A sum of squares for a multi-spin Ising model in a transverse field on an infinite comb

Each site has a spin ½ with Pauli matrices X, Y, Z, and a string is a product of these. H is the sum of h over all shifts of the site numbers by multiples of 2. Enclose the ground-state energy per cell, e₀, for
  (a) h = −Z₁Z₂Z₃ − Z₁Z₃Z₄ − Z₁Z₃Z₅ − 3X₁ − 3X₂
  (b) h = −3Z₁Z₂Z₃ − 3Z₁Z₃Z₄ − 2Z₁Z₃Z₅ − X₁ − 4X₂
  (c) h = 2Z₁Z₂Z₃ + 2Z₁Z₃Z₄ + 2Z₁Z₃Z₅ − X₁ − X₂

Bounds are rounded outwards (lower ones down, upper ones up). Unless stated otherwise, percentages come from the rounded numbers as printed.

(a) Giving each term its own lowest eigenvalue, e₀ ≥ −9. The aim is to write the energy as a constant plus squares A†A, whose means cannot be negative. H is unchanged by shifts. Average the ground state over them, and write ≃ between operators that then have equal means. In A†A, two strings with real coefficients leave a cross term only if they commute, and a relative factor i reverses that. Take
  A₁ = 10 − 3Z₁Z₃Z₄ − 9X₄ − Z₁Z₄
    A₁² = 191 − 60Z₁Z₃Z₄ − 180X₄ − 20Z₁Z₄ + 6Z₃ ≃ 191 − 60Z₁Z₃Z₄ − 180X₂ − 20Z₁Z₄ + 6Z₁
  A₂ = 3 − Z₁Z₃Z₅ − Z₃Z₄Z₅ − 3X₃
    A₂² = 20 − 6Z₁Z₃Z₅ − 6Z₃Z₄Z₅ − 18X₃ + 2Z₁Z₄ ≃ 20 − 6Z₁Z₃Z₅ − 6Z₁Z₂Z₃ − 18X₁ + 2Z₁Z₄
Let W = A₁² + 10A₂², and compare it with the energy term by term:
operator | coefficient in W | in 60h
Z₁Z₂Z₃ | 10·(−6) = −60 | −60
Z₁Z₃Z₄ | −60 | −60
Z₁Z₃Z₅ | 10·(−6) = −60 | −60
X₁ | 10·(−18) = −180 | −180
X₂ | −180 | −180
Z₁Z₄ | −20 + 10·2 = 0 | 0
Z₁ | 6 | 0
1 | 191 + 10·20 = 391 | 0
So 60h ≃ W − 391 − 6Z₁. As ⟨W⟩ ≥ 0 and no string's mean exceeds 1 in size, e₀ ≥ (−391 − 6)/60 = −397/60 ≥ −6.6167.

For an upper bound, take the state with X₁ = X₂ = 1, repeated every two sites. Only products of the fixed strings have nonzero means, so ⟨Z₁Z₂Z₃⟩ = ⟨Z₁Z₃Z₄⟩ = ⟨Z₁Z₃Z₅⟩ = 0. This gives ⟨h⟩ = −3 − 3 = −6.

Hence −6.6167 ≤ e₀ ≤ −6, a gap of 10% of the trial energy's depth below the spectrum's mean (at 0). A ring of 12 sites gives −6.176 (uncertified). Of the unrounded lower bound's slack in that ring, in shares rounded to add up, the squares in turn hold 22%, 56%, and the leftover terms 22%.

(b) Term by term, e₀ ≥ −13. Average as before. Take
  A₁ = 3 − 2Z₁Z₃Z₅ − X₃ − Z₃Z₇
    A₁² = 15 − 12Z₁Z₃Z₅ − 6X₃ − 6Z₃Z₇ + 4Z₁Z₅Z₇ ≃ 15 − 12Z₁Z₃Z₅ − 6X₁ − 6Z₁Z₅ + 4Z₁Z₅Z₇
  A₂ = 8 − 3Z₁Z₃Z₄ − 3Z₃Z₄Z₅ − 4X₄
    A₂² = 98 − 48Z₁Z₃Z₄ − 48Z₃Z₄Z₅ − 64X₄ + 18Z₁Z₅ ≃ 98 − 48Z₁Z₃Z₄ − 48Z₁Z₂Z₃ − 64X₂ + 18Z₁Z₅
Let W = 8A₁² + 3A₂²:
operator | in W | in 48h
Z₁Z₂Z₃ | 3·(−48) = −144 | −144
Z₁Z₃Z₄ | 3·(−48) = −144 | −144
Z₁Z₃Z₅ | 8·(−12) = −96 | −96
X₁ | 8·(−6) = −48 | −48
X₂ | 3·(−64) = −192 | −192
Z₁Z₅ | 8·(−6) + 3·18 = 6 | 0
Z₁Z₅Z₇ | 8·4 = 32 | 0
1 | 8·15 + 3·98 = 414 | 0
So 48h ≃ W − 414 − 6Z₁Z₅ − 32Z₁Z₅Z₇. Thus e₀ ≥ (−414 − 6 − 32)/48 = −113/12 ≥ −9.4167.

For an upper bound, take the state (unnormalized, with Z = 1 on ↑), repeated every two sites:
  3|↑↑⟩ + |↑↓⟩ on sites 1 and 4, with ⟨X₁⟩ = 0, ⟨Z₁⟩ = 1, ⟨X₄⟩ = 3/5, ⟨Z₄⟩ = ⟨Z₁Z₄⟩ = 4/5
A term's mean is the product of its parts' means in the blocks. This gives ⟨h⟩ = −3·(4/5) − 3·(4/5) − 2 − 4·(3/5) = −46/5 = −9.2.

Hence −9.4167 ≤ e₀ ≤ −9.2, a gap of 2.4% of the trial energy's depth below the spectrum's mean (at 0). A ring of 12 sites gives −9.245. The squares hold 66%, 31%, and the leftover terms 3%.

(c) Term by term, e₀ ≥ −8. Average as before. Take
  A₁ = 2 + 3Z₁Z₃Z₄ + Z₃Z₄Z₅ − X₄ + 2Z₁Z₅
    A₁² = 19 + 16Z₁Z₃Z₄ + 16Z₃Z₄Z₅ − 4X₄ + 14Z₁Z₅ − 4Z₁X₄Z₅ ≃ 19 + 16Z₁Z₃Z₄ + 16Z₁Z₂Z₃ − 4X₂ + 14Z₁Z₅ − 4Z₁X₄Z₅
  A₂ = 3 + 2Z₁Z₃Z₅ − X₁ − Z₁Z₅
    A₂² = 15 + 12Z₁Z₃Z₅ − 6X₁ − 6Z₁Z₅ − 4Z₃ ≃ 15 + 12Z₁Z₃Z₅ − 6X₁ − 6Z₁Z₅ − 4Z₁
  A₃ = Z₁Z₃Z₄ − Z₃Z₄Z₅ − iZ₁Z₃Y₄ + iZ₃Y₄Z₅
    A₃†A₃ = 4 − 4Z₁Z₅ − 4X₄ + 4Z₁X₄Z₅ ≃ 4 − 4Z₁Z₅ − 4X₂ + 4Z₁X₄Z₅
Let W = 3A₁² + 4A₂² + 3A₃†A₃:
operator | in W | in 24h
Z₁Z₂Z₃ | 3·16 = 48 | 48
Z₁Z₃Z₄ | 3·16 = 48 | 48
Z₁Z₃Z₅ | 4·12 = 48 | 48
X₁ | 4·(−6) = −24 | −24
X₂ | 3·(−4) + 3·(−4) = −24 | −24
Z₁Z₅ | 3·14 + 4·(−6) + 3·(−4) = 6 | 0
Z₁X₄Z₅ | 3·(−4) + 3·4 = 0 | 0
Z₁ | 4·(−4) = −16 | 0
1 | 3·19 + 4·15 + 3·4 = 129 | 0
So 24h ≃ W − 129 − 6Z₁Z₅ + 16Z₁. Thus e₀ ≥ (−129 − 6 − 16)/24 = −151/24 ≥ −6.2917.

For an upper bound, take the state, repeated every two sites:
  |↓↑⟩ + 7|↓↓⟩ on sites 1 and 4, with ⟨X₁⟩ = 0, ⟨Z₁⟩ = −1, ⟨X₄⟩ = 7/25, ⟨Z₄⟩ = −24/25, ⟨Z₁Z₄⟩ = 24/25
This gives ⟨h⟩ = 2·(−1)·(−24/25)·(−1) + 2·(24/25)·(−1) + 2·(−1)·(−1)·(−1) − 7/25 = −6.12.

Hence −6.2917 ≤ e₀ ≤ −6.12, a gap of 2.8% of the trial energy's depth below the spectrum's mean (at 0). A ring of 12 sites gives −6.160. The squares hold 10%, 86%, 1%, and the leftover terms 3%.